Casimir inequalities for the spin-½ Heisenberg ladder with alternating rungs

Each cell n ∈ ℤ has spins aₙ, bₙ, cₙ and dₙ of length ½ (ħ = 1), and

H = Σₙ [2 (aₙ·cₙ + bₙ·dₙ + cₙ·aₙ₊₁ + dₙ·bₙ₊₁) − 4 aₙ·bₙ + cₙ·dₙ].

Bound the ground-state energy per cell, e, in exact rationals by adding angular momenta.

Bounds and percentage ranges are rounded outwards (lower ends down, upper ends up), but a fraction's decimal after ≈ is rounded to the nearest. The gap and percentages come from the printed bounds.

Averaged over n, let x = ⟨aₙ·cₙ + bₙ·dₙ + cₙ·aₙ₊₁ + dₙ·bₙ₊₁⟩/4, y = ⟨aₙ·bₙ⟩ and z = ⟨cₙ·dₙ⟩, so that e = 8x − 4y + z. A block here is two groups of spins, with one coupling inside each and one between them. The pairs in a group of total length A add up to [A(A + 1) − Σs(s + 1)]/2, and groups of lengths A ≥ B have a scalar product in [−B(A + 1), AB]. A block's lowest level, averaged over its images under the lattice's symmetries, is a linear inequality on the means, and a linear program combines these.

Single bonds give x ≥ −3/4, y ≤ 1/4 and z ≥ −3/4, so e ≥ −6 − 1 − 3/4 = −31/4 = −7.75.

Blocks of three spins:
- c₁·(a₁ + a₂) ≥ −½×(1 + 1), so x ≥ −1/2 (the last optimum had −3/4).
- d₁·(b₁ + c₁) ≥ −½×(1 + 1), so x + z ≥ −1 (was −3/2).
Then e = 7x + (x + z) − 4y ≥ −7/2 − 1 − 1 = −11/2 = −5.5. An optimal point is x = −1/2, y = 1/4, z = −1/2.

Blocks of four spins:
- c₁·(a₁ + d₁ + a₂) ≥ −½×(3/2 + 1), so 2x + z ≥ −5/4 (was −3/2).
Then e = 6x + (2x + z) − 4y ≥ −3 − 5/4 − 1 = −21/4 = −5.25. An optimal point is x = −1/2, y = 1/4, z = −1/4. Such blocks of five or six gain nothing in x, y and z alone.

Bring in the uncoupled p = ⟨aₙ·dₙ + bₙ·cₙ + cₙ·bₙ₊₁ + dₙ·aₙ₊₁⟩/4, which must cancel in the end:
- With a₁ + c₁ of length 0 or 1, −2 b₁·(a₁ + c₁) + a₁·c₁ is at least 0 − 3/4 = −3/4 or −1 + 1/4 = −3/4, so x − 2y − 2p ≥ −3/4.
- With c₁ + d₁ of length 0 or 1, (c₁ + d₁)·(a₁ + b₁ + a₂ + b₂) + 3 c₁·d₁ is at least 0 − 9/4 = −9/4 or −3 + 3/4 = −9/4, so 4x + 3z + 4p ≥ −9/4.
Then e = 6x + (2/3)(x − 2y − 2p) + (1/3)(4x + 3z + 4p) − (8/3)y ≥ −3 − 1/2 − 3/4 − 2/3 = −59/12 ≈ −4.9167. An optimal point is x = −1/2, y = 1/4, z = 1/12, p = −1/8.

Bring in the uncoupled q = ⟨aₙ·bₙ₊₁ + bₙ·aₙ₊₁⟩/2 and r = ⟨aₙ·aₙ₊₁ + bₙ·bₙ₊₁⟩/2, which must cancel in the end:
- With a₁ + c₁ + a₂ of length ½ or 3/2, −3 b₁·(a₁ + c₁ + a₂) + a₁·c₁ + a₁·a₂ + c₁·a₂ is at least −3/4 − 3/4 = −3/2 or −9/4 + 3/4 = −3/2, so 2x − 3y − 3p − 3q + r ≥ −3/2.
- (a₁ + c₁ + a₂)² ≥ 3/4 (spin ½ or more) puts its three pairs' sum at or above (3/4 − 3×3/4)/2, so 2x + r ≥ −3/4.
- With b₁ + a₂ of length 0 or 1, −2 a₁·(b₁ + a₂) + b₁·a₂ is at least 0 − 3/4 = −3/4 or −1 + 1/4 = −3/4, so −2y + q − 2r ≥ −3/4.
Then e = (4/3)x + (4/9)(2x − 3y − 3p − 3q + r) + (1/3)(4x + 3z + 4p) + (20/9)(2x + r) + (4/3)(−2y + q − 2r) ≥ −2/3 − 2/3 − 3/4 − 5/3 − 1 = −19/4 = −4.75. An optimal point is x = −1/2, y = 1/4, z = 1/4, p = −1/4, q = 1/4, r = 1/4.

All two-group blocks of up to six among seven consecutive spins (ordered a₁, b₁, c₁, d₁, a₂, …), with 10 unknowns, stay at −19/4. The uncoupled p, q and r were picked with hindsight, by trying subsets of the means in this program's certificate.

From above, take products of blocks in which two groups at full length are coupled to their least total spin. The projection theorem gives the moments, and a bond between blocks has their product. Periods of 1 and 2 cells were searched.
- Single spins, repeated every cell: point a₁, b₁ up and c₁, d₁ down. Then x = −1/4, y = 1/4 and z = 1/4, so e ≤ −11/4 = −2.75.
- Pairs, repeated every cell: couple a₁ with c₁ to a singlet, so that ⟨a₁·c₁⟩ = −3/4; likewise b₁ with d₁. Then x = (−2×3/4 + 2×0)/4 = −3/8, y = 0 and z = 0, so e ≤ −3.
- Up to five spins, repeated every two cells: couple c₁ + c₂ (spin 1) with a₂ to total spin ½, pointing down, so that, for example, ⟨c₁·a₂⟩ = −1/2, ⟨cᶻ₁⟩ = −1/3 and ⟨aᶻ₂⟩ = 1/6; likewise d₁ + d₂ with b₂, pointing down; point a₁, b₁ up. Then x = (−4×1/6 − 4×1/2)/8 = −1/3, y = (1/4 + 1/36)/2 = 5/36 and z = 1/9, so e ≤ −28/9 ≈ −3.1111.

Numerically, weighted clusters of 13 spins certify e ≥ −4.081 (0.8 s for the best cluster tried), and a matrix-product state of bond dimension 32 certifies e ≤ −3.968 (0.9 s). The gap between the rational bounds −19/4 and −28/9 is 1.64, about 41% of |e| ≈ 3.968. By the numerical bounds, the rational lower bound's own error is 40 to 48% of that gap.

The matrix-product state has x = −0.423, y = 0.189, z = 0.172, p = −0.201, q = 0.147 and r = 0.185 (uncertified). Its excess over −19/4 is the sum of each inequality's slack times its multiplier:

inequality | slack | multiplier | product
x ≥ −1/2 | 0.077 | 4/3 | 0.103
2x − 3y − 3p − 3q + r ≥ −3/2 | 0.434 | 4/9 | 0.193
4x + 3z + 4p ≥ −9/4 | 0.270 | 1/3 | 0.090
2x + r ≥ −3/4 | 0.089 | 20/9 | 0.198
−2y + q − 2r ≥ −3/4 | 0.149 | 4/3 | 0.199

These products, from the rounded means, add up to 0.783.

With coupling J on the z bonds, e = 8x − 4y + Jz. Leaving out the uncoupled pairs, the inequalities above give:

J | optimal x, y, z | e ≥
0 to 4 | −1/2, 1/4, −1/4 | −5 − (1/4)J
4 to 16 | −1/4, 1/4, −3/4 | −3 − (3/4)J